Bounds on the spread of a π₂ hole in methyl vinyl ketone

Methyl vinyl ketone, C₄H₆O, has the SMILES C=CC(C)=O, whose order numbers its heavy atoms. Its heavy atoms are held planar, with these (x, y, z) in Å and their images under x → −x: C1 (0, 0.50, 1.61), C2 (0, 1.09, 0.41), C3 (0, 0.38, −0.90), C4 (0, −1.14, −0.93), O5 (0, 1.04, −1.94), H on C1 (0, −0.58, 1.72), H on C1 (0, 1.08, 2.53), H on C4 (−0.88, −1.54, −0.42), H on C4 (0, −1.47, −1.97). The other hydrogens lie on the outer bisectors, with C–H = 1.09 Å. π means odd in x. Ĥ is the Coulomb Hamiltonian of 6 π electrons (32 more are frozen) in 6 orbitals: π₁² π₂² π₃² of Hartree–Fock (RHF) in cc-pVDZ, and the 3 virtual π combinations closest to the STO-3G space. Its rounded integrals define a finite-basis problem, not the continuum one. Energies are in eV, with totals counted from E(RHF) = −229.822 Eh. The Fock levels are π₁ −16.33 (41% on C4), π₂ −13.60 (44% on O5), π₃ −10.63 (44% on C1), π₄ 4.78, π₅ 9.47 (36% on C2) and π₆ 17.41 (47% each on C4 and H). Percentages are uncertified weights of orbitals on atoms (all H together) and, below, of vectors in excitations i → a of the RHF determinant (only the largest are listed).

ψ is the lowest of 175 ¹A′ states (in Cs). An electron is suddenly removed from π₂. Bound the probability F(t) that the ion is left less than t above ψ, from k Lanczos steps on the normalized hole state. Their diagonal and off-diagonal elements a_k and b_k are fixed by its first 2k energy moments (ψ comes from an untimed, verified diagonalization). Bounds are rounded outwards. Widths are taken from the printed bounds; other table entries, intermediate steps and diagnostics use unrounded values.

The π₂ spin orbital has occupation 0.9744, and its hole spreads over 210 ²A″ states with mean a₁ = 14.346, against Koopmans' 13.60. The variance, b₁² = 3.501², is 35% π₂ π₃ → π₄, 12% π₂² → π₄ and 11% π₁ π₂ → π₄. By Cantelli, F(10) ≤ 3.501²/(3.501² + 4.346²) ≈ 0.394 and F(22) ≥ 7.654²/(3.501² + 7.654²) ≈ 0.826.

With a₂ = 26.095 and b₂ = 6.806, the orthonormal polynomials at t = 16 are p₁ = 1.654/3.501 = 0.4724 and p₂ = (−10.095×0.4724 − 3.501)/6.806 = −1.2151. So a line at 16 can hold at most 1/(1 + 0.4724² + 1.2151²) ≈ 0.371. It does so when the Lanczos matrix is extended to 3×3 with the diagonal element 16 − 6.806×0.4724/(−1.2151) ≈ 18.6, which gives the rounded weights 0.5959 at 12.4, 0.3705 at 16 and 0.0336 at 30.7. By the Chebyshev–Markov–Stieltjes inequalities, its weight below t, without and with that line, encloses the true one: F(16) is in [0.595, 0.967]. No gap is needed.

The chain goes on with (a, b) = (33.7, 11.4), (35.7, 13.4), …, and 32 steps take 1 ms. The table bounds F(t), and its last row the most that any cell of a fine partition of the energy axis can hold:
t | k = 1 | k = 2 | k = 4 | k = 8 | k = 16 | k = 32
10 | [0, 0.394] | [0, 0.120] | [0, 0.016] | [0, 0.002] | [0, 0.001] | [0, 0.001]
12 | [0, 0.691] | [0, 0.453] | [0, 0.166] | [0, 0.051] | [0.004, 0.007] | [0.004, 0.005]
13 | [0, 0.872] | [0, 0.835] | [0, 0.805] | [0, 0.797] | [0.004, 0.405] | [0.004, 0.005]
14 | [0, 0.991] | [0.066, 0.956] | [0.436, 0.909] | [0.633, 0.878] | [0.823, 0.838] | [0.831, 0.832]
15 | [0.033, 1] | [0.375, 0.963] | [0.704, 0.918] | [0.764, 0.895] | [0.829, 0.845] | [0.831, 0.832]
16 | [0.182, 1] | [0.595, 0.967] | [0.784, 0.926] | [0.806, 0.911] | [0.831, 0.874] | [0.868, 0.870]
18 | [0.521, 1] | [0.780, 0.974] | [0.838, 0.948] | [0.849, 0.940] | [0.875, 0.926] | [0.915, 0.917]
22 | [0.826, 1] | [0.880, 0.990] | [0.887, 0.985] | [0.914, 0.968] | [0.928, 0.959] | [0.935, 0.950]
any one line | ≤ 1 | ≤ 0.95 | ≤ 0.89 | ≤ 0.84 | ≤ 0.83 | ≤ 0.83

Diagonalization (uncertified) finds the main lines 0.83 at 13.07 (81% π₂ hole), 0.037 at 15.94 (78% π₁ hole), 0.047 at 17.61 (41% π₃² → π₄) and 0.017 at 27.24 (22% π₁ π₃ → π₄). By k = 32, at least 17% of the π₂ hole is provably outside its strongest line.

For each hole, the same bounds on F at a window's two ends bound the weight in it:
hole | occupation | a₁ | b₁ | k | heaviest Ritz line | window | weight in it
π₁ | 0.990 | 16.57 | 2.31 | 32 | 0.839 at 15.94 | 14 to 18 | [0.939, 0.940]
π₂ | 0.974 | 14.35 | 3.50 | 32 | 0.827 at 13.07 | 11 to 15 | [0.827, 0.828]
π₃ | 0.962 | 11.29 | 2.46 | 32 | 0.958 at 10.85 | 9 to 13 | [0.957, 0.958]